The 5gδ level of AlN¹⁹⁺ at R = 1 bohr

An electron in ℝ³ has H = −½Δ − 13/r_A − 7/r_B in atomic units, with A and B fixed 1 apart. In ξ = r_A+r_B and η = r_B−r_A, 5gδ has axial angular momentum m = 2, no node in ξ and 2 nodes in η. We enclose the 5gδ eigenvalue E.

Bounds are rounded outwards (lower ones down, upper ones up). Gaps and percentages come from the printed numbers, unless stated otherwise.

At R = 0 the level is the 5g state of charge 20, at −8. 3dδ, 4fδ and 5gδ never cross, so at large R they end at −169/18 (n = 3 on A), −169/32 (n = 4 on A) and −169/50 (n = 5 on A), 5gδ with parabolic numbers n₁ = 0, n₂ = 2. The united-atom series −8 − (832/2475)R² estimates −8.34, without proof.

With E = −2p², 2r_Ar_B(H−E) splits into
X = −∂(ξ²−1)∂ + 4/(ξ²−1) + p²(ξ²−1) − 20ξ on ξ > 1 and Y = −∂(1−η²)∂ + 4/(1−η²) + p²(1−η²) − 6η on |η| < 1.
Let α be X's lowest eigenvalue, and β Y's third. Both grow with p, and they cancel at the p of 5gδ. So any p and λ with α ≥ λ ≥ −β prove E ≥ −2p², and the reverse inequalities prove the reverse.

For a lower bound take p = 2.03 and λ = −22.5, and put ν = 20/2p = 1000/203 and x = 4.06(ξ−1). Expand in Laguerre functions, f = x e^(−x/2) Σ cₖLₖ⁽²⁾(x), whose squared norms go as the binomials C(k+2,2). X is the diagonal 8.12(k+3/2) − ν(ν−1) − 20, plus D†D with D = x d/dx + x/2 − 797/203, minus 8.12/(x+8.12). D†D is a sum of squares that link neighbouring k. The last term is −1 plus more squares, since f²x/(x+8.12) is the minimum of (f−d)² + xd²/8.12 over a second series d with coefficients dₖ. Dropping the squares that reach k ≥ 3 can only lower X + 22.5. It leaves a diagonal tail ≥ 18.6 and this form, exact in the proof and rounded here:
−5.660c₀² + 7.379c₁² + 63.48c₂² + (2.926c₀ + 3c₁)² + 3(1.926c₁ + 4c₂)² + (c₀ − d₀)² + 3(c₁ − d₁)² + 6(c₂ − d₂)² + 0.3695(d₀ − d₁)² + 1.478(d₁ − d₂)².
Gaussian elimination, here and below on the exact form, gives the pivots 1.37 (d₀), 3.17 (c₀), 4.72 (d₁), 5.14 (c₁), 6.92 (d₂), 12.3 (c₂). Each negative one counts an eigenvalue under λ, and with no negative pivot, α ≥ −22.5.

On series Σ (2l+1)uₗPₗ⁽²⁾(η) of associated Legendre functions, Y − 22.5 has the form Σ C(l+2,4)[(2l+1)(l²+l−28.5)uₗ² + 6(l+3)(uₗ−uₗ₊₁)² + 4.1209(l+3)(l+4)(uₗ−uₗ₊₂)²/(2l+3)]. Dropping the squares that reach l ≥ 8 leaves a tail ≥ 43.5 and this symmetric 6×6 band matrix:
l | diagonal | to l+1 | to l+2 | pivot
2 | −64.84 | −30 | −17.66 | −64.8
3 | −271.3 | −180 | −96.15 | −257
4 | −5.152 | −630 | −314.7 | 114
5 | 3782 | −1680 | −798.8 | 1018
6 | 18060 | −3780 | – | 6900
7 | 56554 | – | – | 50139
With 2 negative pivots, β ≥ 22.5 and E ≥ −2(2.03)² ≥ −8.242.

For an upper bound keep every square, but set the coefficients with k ≥ 3 or l ≥ 8 to zero, which can only raise α and β. At p = 2.02, λ = −22.6 and ν = 500/101, X + 22.6 gives
−5.837c₀² + 6.729c₁² + 61.94c₂² + (2.950c₀ + 3c₁)² + 3(1.950c₁ + 4c₂)² + 6(0.9505c₂)² + (c₀ − d₀)² + 3(c₁ − d₁)² + 6(c₂ − d₂)² + 0.3713(d₀ − d₁)² + 1.485(d₁ − d₂)² + 3.713d₂²,
which is about −6.6 at (d₀, c₀, d₁, c₁, d₂, c₂) = (9, 13, −2, −5, 0, 1), so α < −22.6. Y − 22.6 gives Σ C(l+2,4)[(2l+1)(l²+l−28.6)uₗ² + 6(l+3)(uₗ−uₗ₊₁)² + 4.0804(l+3)(l+4)(uₗ−uₗ₊₂)²/(2l+3)]:
l | diagonal | to l+1 | to l+2 | pivot
2 | −65.51 | −30 | −17.49 | −65.5
3 | −275.8 | −180 | −95.21 | −262
4 | −21.92 | −630 | −311.6 | 95.6
5 | 3735 | −1680 | −791.0 | 402
6 | 19679 | −3780 | – | −12319
7 | 67244 | – | – | 75023
With 3 negative pivots, β < 22.6 and E < −8.160.

Keeping N Laguerre and L Legendre terms, and tuning p, gives these bounds on E. The spreads are the distances between the two bounds on α, and on β, at the true p.
N | L | α spread | β spread | lower | upper | gap/(−E) | time
0 | 0 | – | – | −15.2 | none | – | 7 ms
2 | 4 | 1 | 2 | −9.29 | −8.00 | 16% | 10 ms
3 | 6 | 0.02 | 0.01 | −8.201 | −8.189 | 0.15% | 20 ms
4 | 8 | 9×10⁻⁷ | 8×10⁻⁶ | −8.1925606 | −8.1925575 | 3.8×10⁻⁵% | 9 ms
5 | 10 | 9×10⁻⁹ | 2×10⁻⁹ | −8.1925577543 | −8.1925577505 | 4.6×10⁻⁸% | 10 ms
The first row, with no squares, solves 6p + 10/p − 100/p² = 7. With long cuts but one whole group of squares omitted, the bound is −10.9 without 6(1−η) (33% too low), −9.92 without D†D (21% too low), −9.27 without p²(1−η²) (13% too low) and −8.33 without the differences of the dₖ (1.7% too low). The estimate −8.34 was 1.8% too low.

Uncertified, the eigenfunctions of X and Y for 5gδ have ⟨ξ⟩ = 2.389, ⟨ξ²⟩ = 6.162, ⟨η⟩ = −0.038 and ⟨η²⟩ = 0.397. So ⟨1/r_A⟩ = 2(2.389 − 0.038)/(6.162 − 0.397) = 0.816, ⟨1/r_B⟩ = 2(2.389 + 0.038)/(6.162 − 0.397) = 0.842. Their unrounded values give ⟨−½Δ⟩ = 8.30 and, by the virial theorem, dE/dR = −0.11.

Changing the number of η nodes from 2, cuts that reach a gap of 0.01% before rounding give:
level | ξ, η nodes | p | N | L | E
3dδ | 0, 0 | 2.8 | 3 | 6 | [−15.631, −15.630]
4fδ | 0, 1 | 2.4 | 3 | 6 | [−11.636, −11.634]
5gδ | 0, 2 | 2.0 | 4 | 7 | [−8.1927, −8.1925]
6hδ | 0, 3 | 1.7 | 5 | 8 | [−5.7047, −5.7046]
7iδ | 0, 4 | 1.4 | 6 | 8 | [−4.1530, −4.1528]